Rydberg blockade on a 4×4 array, at detuning Δ = 6

16 atoms sit on a square grid of spacing 1:
  1  2  3  4
  5  6  7  8
  9 10 11 12
 13 14 15 16
A radius of 1.6 blockades 42 pairs. No such pair may be doubly excited. In units of half the Rabi frequency, H = −Σ σˣᵢ − Δk on the allowed configurations, where k counts excited atoms and Δ = 6. Bound the lowest energy E₀.

Bounds, including those on Hψ/ψ, ⟨k⟩ and the cliques' levels, are rounded outwards (lower ones down, upper ones up). Widths come from the printed bounds.

Keeping the blockade only inside the cliques {1,2,5,6}, {3,4,7,8}, {9,10,13,14}, {11,12,15,16} enlarges the space, which can only lower the energy. Each clique is then a superatom whose drive grows as √size, with lowest level −(6 + √(36 + 4×4))/2 > −6.606, so E₀ ≥ −4×6.606 = −26.424.

Off-diagonal elements are ≤ 0, so E₀ ≥ min Hψ/ψ for any ψ > 0 (Barta). The N(k) configurations with k excitations leave at most F(k) atoms free to be excited. Take ψ = 1.65ᵏ. Then Hψ/ψ (last column) is lowest for an excited set that leaves the most free:
k | N | such a set | its free atoms | F | −k/1.65 − 6k − 1.65F ≥
0 | 1 | {} | {1…16} | 16 | −26.4
1 | 16 | {1} | {3,4,7…16} | 12 | −26.41
2 | 78 | {1,3} | {9…16} | 8 | −26.42
3 | 140 | {1,3,9} | {11,12,15,16} | 4 | −26.42
4 | 79 | {1,3,9,11} | {} | 0 | −26.43
So this ψ gives E₀ ≥ −26.43. From above, ψ = 2.7ᵏ weights the rows by N×7.29ᵏ ≈ 1, 117, 4145, 54,239, 223,119. The unrounded weights give ⟨k⟩ ≥ 3.776, so E₀ ≤ −(6 + 2/2.7)⟨k⟩ ≤ −25.45.

Now let ψ be any function of k. Barta gives E₀ ≥ −26.43 if every ratio r(k) = ψ(k+1)/ψ(k) has F(k)r(k) ≤ 26.43 − 6k − k/r(k−1). Rounding each down:
  r(0) = 26.43/16 → 1.651
  r(1) = (26.43 − 6 − 1/1.651)/12 → 1.652
  r(2) = (26.43 − 12 − 2/1.652)/8 → 1.652
  r(3) = (26.43 − 18 − 3/1.652)/4 → 1.653
and finally 26.43 − 24 − 4/1.653 ≈ 0.010 ≥ 0. This is a tridiagonal eigenproblem with squared off-diagonals (k+1)F(k) = 16, 24, 24, 16. Rayleigh's upper bound replaces F(k) by its mean (k+1)N(k+1)/N(k), giving 16, 2²×78/16 ≈ 19.5, 3²×140/78 ≈ 16.2, 4²×79/140 ≈ 9.03.

Barta's and Rayleigh's bounds, each optimized separately, with parameters counted after symmetry and widths relative to the 1.8002 that driving provably gains below −24:
  ψ(k), from the two tridiagonal eigenvalues (4 parameters): [−26.4223, −25.4645], 53%
  a factor per excited atom (3 parameters): [−26.4223, −25.7021], 40%
  × a function of k (6 parameters): [−26.4115, −25.7032], 39%
  × a factor per free atom (8 parameters): [−25.9238, −25.7961], 7.1%
  × pair factors at distance 2 in the blockade graph (14 parameters): [−25.8784, −25.7982], 4.5%
  eigenvector (all 314 configurations): [−25.8003, −25.8002]

Eigenvectors also give E₀ ≥ −24.8683 at Δ = 5.75 and −26.7369 at 6.25. By concavity in Δ, the ground state's ⟨k⟩ lies between 4(25.8002 − 24.8683) = 3.7276 and 4(26.7369 − 25.8002) = 3.7468. So a measurement finds one of the 79 maximum independent sets with probability ≥ ⟨k⟩ − 3 ≥ 0.7276 (numerically 0.76).